Which solvable potential comes closest to a sum of two powers?

In the continuum in three dimensions, H = −∇² + V(r) (ħ = 1, mass ½), with V(r) = r^(3/2) − 4/√r. With n radial nodes, bound the levels (n = 0, ℓ = 0), (n = 1, ℓ = 0), (n = 0, ℓ = 2) and (n = 1, ℓ = 1) by pointwise comparison with solvable potentials. Errors, in brackets, are relative to the kinetic energy.

Bounds are rounded outwards (lower ones down, upper ones up). Errors and the gap come from the printed numbers.

Let U be V plus the centrifugal term. If U − W ≥ c everywhere, min–max puts each level above c plus W's level, and U − W ≤ c puts it below. Each c is proved in interval arithmetic, for rounded parameters. Only some of the forms tried are listed. On each side the last is the best, leaving aside any that barely improves on a simpler one. Errors are measured from the middle of the node count's interval.

For n = 0, ℓ = 0, U = r^(3/2) − 4/√r, and a validated node count gives −1.431 < E < −1.430, with a kinetic energy near 1.92.
- The Coulomb form, W = s(s − 1)/r² − b/r, has the level −b²/(2n + 2s)². With s = 1 and b = 2.55: W = −2.55/r and U − W ≥ −0.572, tightest at r ≈ 0.77. Adding −(2.55/2)² ≈ −1.626 gives E ≥ −2.20 (40%).
- The Pöschl–Teller form, W = α²s(s − 1)/sinh²(αr) − α²b(b + 1) sech²(αr), has the level −α²(b − s − 2n)² if b > s + 2n. With α = 0.88, s = 0.82 and b = 2.32: W = −0.11430144/sinh²(0.88r) − 5.96473856 sech²(0.88r) and U − W ≥ 0.025, tightest at r ≈ 0.31 and 1.3. Adding −(0.88·1.5)² ≈ −1.742 gives E ≥ −1.72 (15%).
- From below, the search found no gain from moving s away from 1 in the Coulomb form.
- The oscillator form, W = s(s − 1)/r² + b²r², has the level b(4n + 2s + 1). With s = 1 and b = 1.21: W = 1.4641r² and U − W ≤ −4.43, tightest at r ≈ 1.1. Adding 1.21·3 ≈ 3.630 gives E ≤ −0.80 (33%).
- The trigonometric Rosen–Morse form, W = s(s − 1)α²/sin²(αr) − bα cot(αr), has the level −b²/(2n + 2s)² + α²(n + s)² inside a wall at π/α. With α = 1.1, s = 1.19 and b = 2.42: W = 0.273581/sin²(1.1r) − 2.662 cot(1.1r) and U − W ≤ −1.913, tightest at r ≈ 0.37 and 1.5. Adding 1.309² − (2.42/2.38)² ≈ 0.680 gives E ≤ −1.23 (10%).
- From above, the search found no gain from moving s away from 1 in the oscillator form.
The gap is 26%. This is how far the two best curves lie from U:
r | 0.24 | 0.52 | 0.94 | 1.5 | 2.1
probability inside r | 2% | 15% | 50% | 85% | 98%
Pöschl–Teller, below | 0.159 | 0.184 | 0.109 | 0.067 | 0.834
trigonometric Rosen–Morse, above | 0.304 | 0.058 | 0.088 | 0.002 | 0.732

For n = 1, ℓ = 0, U = r^(3/2) − 4/√r, and a validated node count gives 2.260 < E < 2.261, with a kinetic energy near 2.91.
- Coulomb, with s = 1 and b = 5.77: W = −5.77/r and U − W ≥ 2.397, tightest at r ≈ 1.4. Adding −(5.77/4)² ≈ −2.081 gives E ≥ 0.31 (67%).
- Pöschl–Teller, with α = 0.48, s = 0.8 and b = 6.12: W = −0.036864/sinh²(0.48r) − 10.03954176 sech²(0.48r) and U − W ≥ 4.452, tightest at r ≈ 0.30 and 2.3. Adding −(0.48·3.32)² ≈ −2.540 gives E ≥ 1.91 (12%).
- Oscillator, with s = 1 and b = 0.834: W = 0.695556r² and U − W ≤ −2.781, tightest at r ≈ 2.0. Adding 0.834·7 ≈ 5.838 gives E ≤ 3.06 (27%).
- Trigonometric Rosen–Morse, with α = 0.78, s = 1.38 and b = 3.85: W = 0.31904496/sin²(0.78r) − 3.003 cot(0.78r) and U − W ≤ −0.142, tightest at r ≈ 0.41 and 2.5. Adding 1.8564² − (3.85/4.76)² ≈ 2.79203 gives E ≤ 2.66 (14%).

For n = 0, ℓ = 2, U = r^(3/2) − 4/√r + 6/r², and a validated node count gives 2.8293 < E < 2.8294, with a kinetic energy near 2.89.
- Coulomb, with s = 3 and b = 9.76: W = 6/r² − 9.76/r and U − W ≥ 4.851, tightest at r ≈ 1.9. Adding −(9.76/6)² ≈ −2.646 gives E ≥ 2.20 (22%).
- Pöschl–Teller, with α = 0.23, s = 2.73 and b = 16.7: W = 0.24984141/sinh²(0.23r) − 15.636711 sech²(0.23r) and U − W ≥ 13.1288, tightest at r ≈ 1.3 and 2.6. Adding −(0.23·13.97)² ≈ −10.3240 gives E ≥ 2.804 (0.88%).
- Oscillator, with s = 3 and b = 0.833: W = 6/r² + 0.693889r² and U − W ≤ −2.774, tightest at r ≈ 2.0. Adding 0.833·7 ≈ 5.831 gives E ≤ 3.06 (8.0%).
- Trigonometric Rosen–Morse, with α = 0.55, s = 3.65 and b = 8.82: W = 2.92593125/sin²(0.55r) − 4.851 cot(0.55r) and U − W ≤ 0.3044, tightest at r ≈ 1.3 and 2.5. Adding 2.0075² − (8.82/7.3)² ≈ 2.5703 gives E ≤ 2.875 (1.6%).

For n = 1, ℓ = 1, U = r^(3/2) − 4/√r + 2/r², and a validated node count gives 4.0627 < E < 4.0628, with a kinetic energy near 3.43.
- Coulomb, with s = 2 and b = 9.65: W = 2/r² − 9.65/r and U − W ≥ 4.791, tightest at r ≈ 1.8. Adding −(9.65/6)² ≈ −2.587 gives E ≥ 2.20 (54%).
- Pöschl–Teller, with α = 0.26, s = 1.76 and b = 14.3: W = 0.09042176/sinh²(0.26r) − 14.790204 sech²(0.26r) and U − W ≥ 11.4741, tightest at r ≈ 0.79 and 2.9. Adding −(0.26·10.54)² ≈ −7.5098 gives E ≥ 3.964 (2.9%).
- Oscillator, with s = 2 and b = 0.767: W = 2/r² + 0.588289r² and U − W ≤ −2.251, tightest at r ≈ 2.4. Adding 0.767·9 ≈ 6.903 gives E ≤ 4.66 (17%).
- Trigonometric Rosen–Morse, with α = 0.59, s = 2.58 and b = 7.16: W = 1.41899484/sin²(0.59r) − 4.2244 cot(0.59r) and U − W ≤ 0.785, tightest at r ≈ 0.82 and 2.9. Adding 2.1122² − (7.16/7.16)² ≈ 3.461 gives E ≤ 4.25 (5.5%).

By these comparisons, the step from (n = 1, ℓ = 0) up to (n = 0, ℓ = 2) is between 0.14 and 0.97, which proves their order.